Stark shift of oxaziridine at 15 kV/cm

Treat oxaziridine (SMILES C1NO1) as a rigid rotor with principal axes a, b and c, ignoring nuclear spin and any torsion or inversion (whose tunnelling can average away a component of a real dipole). Its calculated dipole (B3LYP/def2-SVPD) is 0.27 D along the a axis, 2.04 D along the b axis and 1.44 D along the c axis. With no angular momentum about the field, a state is a function of the field's direction n = (x, y, z) in the frame (a, b, c). In GHz, with its rounded rotational constants, a coupling of 0.5034 per D·kV/cm and L = −i n×∇ on the unit sphere,

H = 26.6 L_x² + 24.6 L_y² + 14.7 L_z² − 2x − 15.4y − 10.9z.

Bound its lowest eigenvalue E, and how well 15 kV/cm orients the dipole. All claims are about this model, not about experiment.

Bounds, including derived ones and any figure marked "at least", are rounded outwards (lower ones down, upper ones up), and the field term's minimum is rounded down. Gaps and percentages come from the printed bounds.

The field term alone gives E ≥ −18.9729. To use the kinetic energy, take Barta's bound E ≥ min Hψ/ψ with ψ = exp(k·n). The linear part of this local energy is (39.3k_x − 2)x + (41.3k_y − 15.4)y + (51.2k_z − 10.9)z, and the rest is −26.6(n×k)_x² − 24.6(n×k)_y² − 14.7(n×k)_z². Cancelling the linear part, with k ≈ (0.0509, 0.373, 0.213), proves E ≥ −4.97. The better choice k = (0.04, 0.316, 0.186) has

Hψ/ψ ≈ −0.428x − 2.349y − 1.377z − 2.319x² + 0.372xy + 0.366xz − 0.944y² + 3.127yz − 2.696z².

Add 3.63(x² + y² + z² − 1), which is zero, and complete the squares:

1.311(x + 0.1417y + 0.1396z − 0.1632)² + 2.66(y + 0.578z − 0.4302)² + 0.02019(z + 0.1436)² − 4.158.

Done in exact fractions, this gives E ≥ −4.16.

From above, k = (0.05, 0.356, 0.205) has |⟨n⟩| = coth 2|k| − 1/(2|k|) = 0.2640608, with |k| = 0.4138369, and energy (0.2640608/0.4138369)(19.65·0.05² + 20.65·0.356² + 25.6·0.205² − 2·0.05 − 15.4·0.356 − 10.9·0.205). Hence E ≤ −2.6000.

For a convergent ladder, keep the spherical harmonics up to J, and within the rest replace the field term by its minimum, about −18.9729. That lowers H and leaves only shell J + 1 coupled; higher shells lie above 14.7(J + 2)(J + 3) − 18.9729. At J = 0 the coupled levels solve E = −2²/[3(20.33 − E)] − 15.4²/[3(22.33 − E)] − 10.9²/[3(32.23 − E)], and the bound is the least of all these.

J | lower | Ritz (upper) | gap/|E| | time
0 | −4.2 | 0 | 161% | 6 ms
1 | −2.616 | −2.570 | 1.8% | 6 ms
2 | −2.60902 | −2.60889 | 0.0050% | 5 ms
3 | −2.6090051 | −2.6090048 | 1.1×10⁻⁵% | 6 ms

So the exponentials miss E by 59% from below and 0.35% from above, and the ladder passes them at J = 1 and J = 2. Second-order perturbation theory, −(2²/39.3 + 15.4²/41.3 + 10.9²/51.2)/3 = −2.722, is too low by at least 0.11. Harmonic libration about the field, with quanta 26.12 and 31.75, gives half their sum less 18.9729, or 9.962, too high by at least 12. Taken alone, the dipole along a gives [−0.033906, −0.033905], the dipole along b gives [−1.8541, −1.8540] and the dipole along c gives [−0.76514, −0.76513]; their sum is too low by at least 0.044.

E is concave in the field, and its slope against the relative field is −√(2² + 15.4² + 10.9²)⟨cos⟩, for the angle between dipole and field. At 14.85 and 15.15 kV/cm it is at least −2.5591 and −2.65935, against at most −2.609 midway. So (−2.5591 + 2.609)/0.01 ≤ √(2² + 15.4² + 10.9²)⟨cos⟩ ≤ (−2.609 + 2.65935)/0.01, and for oxaziridine ⟨cos⟩ lies in [0.2630, 0.2654]. The last Ritz state has ⟨n⟩ = (0.031, 0.228, 0.131), uncertified, for a dipole along (0.105, 0.812, 0.575). The next eigenvalue of this H, 39.3 above E without a field, lies in [38.40233, 38.40235] by the last row's matrices, which is 41.0113 to 41.0114 above it.

Gaps and ratios use the printed bounds unless stated. Intermediate decimals and uncertified values are each rounded from full precision. The comparisons with E use the table's best bounds, which are tighter than the worked exponentials'.